Casimir bounds for spins 1 on a ring of 11

All 11 sites have spin s = 1. H = Σ J Sᵢ·Sⱼ over 11 bonds:
J = 1 on 1–2, 1–11, 2–3, 3–4, 4–5, 5–6, 6–7, 7–8, 8–9, 9–10, 10–11
Bound E₀, the lowest of its 177,147 energies, by splitting H into solvable pieces.

Bounds are rounded outwards (lower ones down, upper ones up). Gaps, the slack and its shares come from the printed numbers.

If H is a sum of pieces, E₀ is at least the sum of their lowest eigenvalues. S(A) sums the spins on the sites A, so S(A)² = Σ s(s+1) + 2Σ Sᵢ·Sⱼ. Two such spins of sizes a and b, coupled to c (written a ⊗ b → c), have S(A)·S(B) = [c(c+1) − a(a+1) − b(b+1)]/2. Images are under the 22 symmetries generated by (2 11)(3 10)(4 9)(5 8)(6 7) and (1 2 3 4 5 6 7 8 9 10 11).

Minimizing each bond, E₀ ≥ −11×1×(1 + 1) = −22. That would need S₁·S(2,11) = −2×2 = −4, below its minimum −3.

A star is a site with some of its neighbours. A linear program shares the couplings among stars:
  0.5 S₁·S(2,11) ≥ −0.5×1×(2 + 1) = −1.5 [11 images]
Pairs in several pieces get their full J: 2×0.5 = 1 on 1–2 (and pairs equivalent by symmetry). So E₀ ≥ −11×1.5 = −16.5.

Any state's mean energy bounds E₀ from above. A collinear state with 2, 4, 6, 8, 10 down frustrates 1–11 and gives −10×1 + 1 = −9. In a coupled state Sᵢ acts as gᵢS(A) (projection theorem), with g = 1 at first. Joining A to B adds the energy K times the product S(A)·S(B), where K = Σ J gᵢgⱼ over the bonds between them:
  Align S(1,10) to 2: g = 1/2.
  Align S(7,9) to 2: g = 1/2.
  S(7,9) with S₈, 2 ⊗ 1 → 1: product (2 − 6 − 2)/2 = −3, K = 2×1×(1/2) = 1, energy −3; g scales by (6 − 3)/2 = 3/2 and −1/2.
  S₅ with S(7,8,9), 1 ⊗ 1 → 2: product (6 − 2 − 2)/2 = 1, K = 0, energy 0; g scales by 1/2 and 1/2.
  S(5,7,8,9) with S₆, 2 ⊗ 1 → 1: product (2 − 6 − 2)/2 = −3, K = 1×(1/2) + 1×(3/8) = 0.875, energy −2.625; g scales by (6 − 3)/2 = 3/2 and −1/2.
  S(1,10) with S₁₁, 2 ⊗ 1 → 1: product (2 − 6 − 2)/2 = −3, K = 2×1×(1/2) = 1, energy −3; g scales by (6 − 3)/2 = 3/2 and −1/2.
  S(1,10,11) with S₃, 1 ⊗ 1 → 2: product (6 − 2 − 2)/2 = 1, K = 0, energy 0; g scales by 1/2 and 1/2.
  S(1,3,10,11) with S₂, 2 ⊗ 1 → 1: product (2 − 6 − 2)/2 = −3, K = 1×(3/8) + 1×(1/2) = 0.875, energy −2.625; g scales by (6 − 3)/2 = 3/2 and −1/2.
  S(1,2,3,10,11) with S(5…9), 1 ⊗ 1 → 2: product (6 − 2 − 2)/2 = 1, K = 1×(9/16)×(9/16) = 81/256, energy 81/256; g scales by 1/2 and 1/2.
  S(1,2,3,5…11) with S₄, 2 ⊗ 1 → 1: product (2 − 6 − 2)/2 = −3, K = 2×1×(3/8) = 0.75, energy −2.25.
So E₀ ≤ −2×3 − 2×2.625 + 81/256 − 2.25 = −3375/256, with S = 1.

method | certified E₀ | relative gap to −15.336
11 bonds | ≥ −22.000 | 43%
+ 11 stars | ≥ −16.500 | 7.6%
+ mixtures of S(A)², S(B)², S(A)·S(B) on pairs, ≤ 6 connected sites, stars or bicliques (<0.1 s) | ≥ −16.500 | 7.6%
SDP, ⟨O†O⟩ ≥ 0 for O linear in the spins (5 moments, <0.1 s) | ≥ −21.109 | 38%
SDP, O quadratic (95 moments, <0.1 s) | ≥ −15.501 | 1.1%
collinear | ≤ −9.000 | 41%
coupled | ≤ −13.183 | 14%
matrix-product state (51 multiplets kept, S = 0, 0.4 s) | ≤ −15.336 | 0

Uncertified ⟨Sᵢ·Sⱼ⟩, averaged over images, in the matrix-product state (coupled state in brackets): −1.394 (−1.199) on 1–2. The last split's slack, −15.336 + 16.5 = 1.164, divides among its pieces by how far their means in that state (from unrounded correlations) exceed their minima:
piece | mean | minimum | share with images
0.5 S₁·S(2,11) | −1.3942 | −1.5 | 100%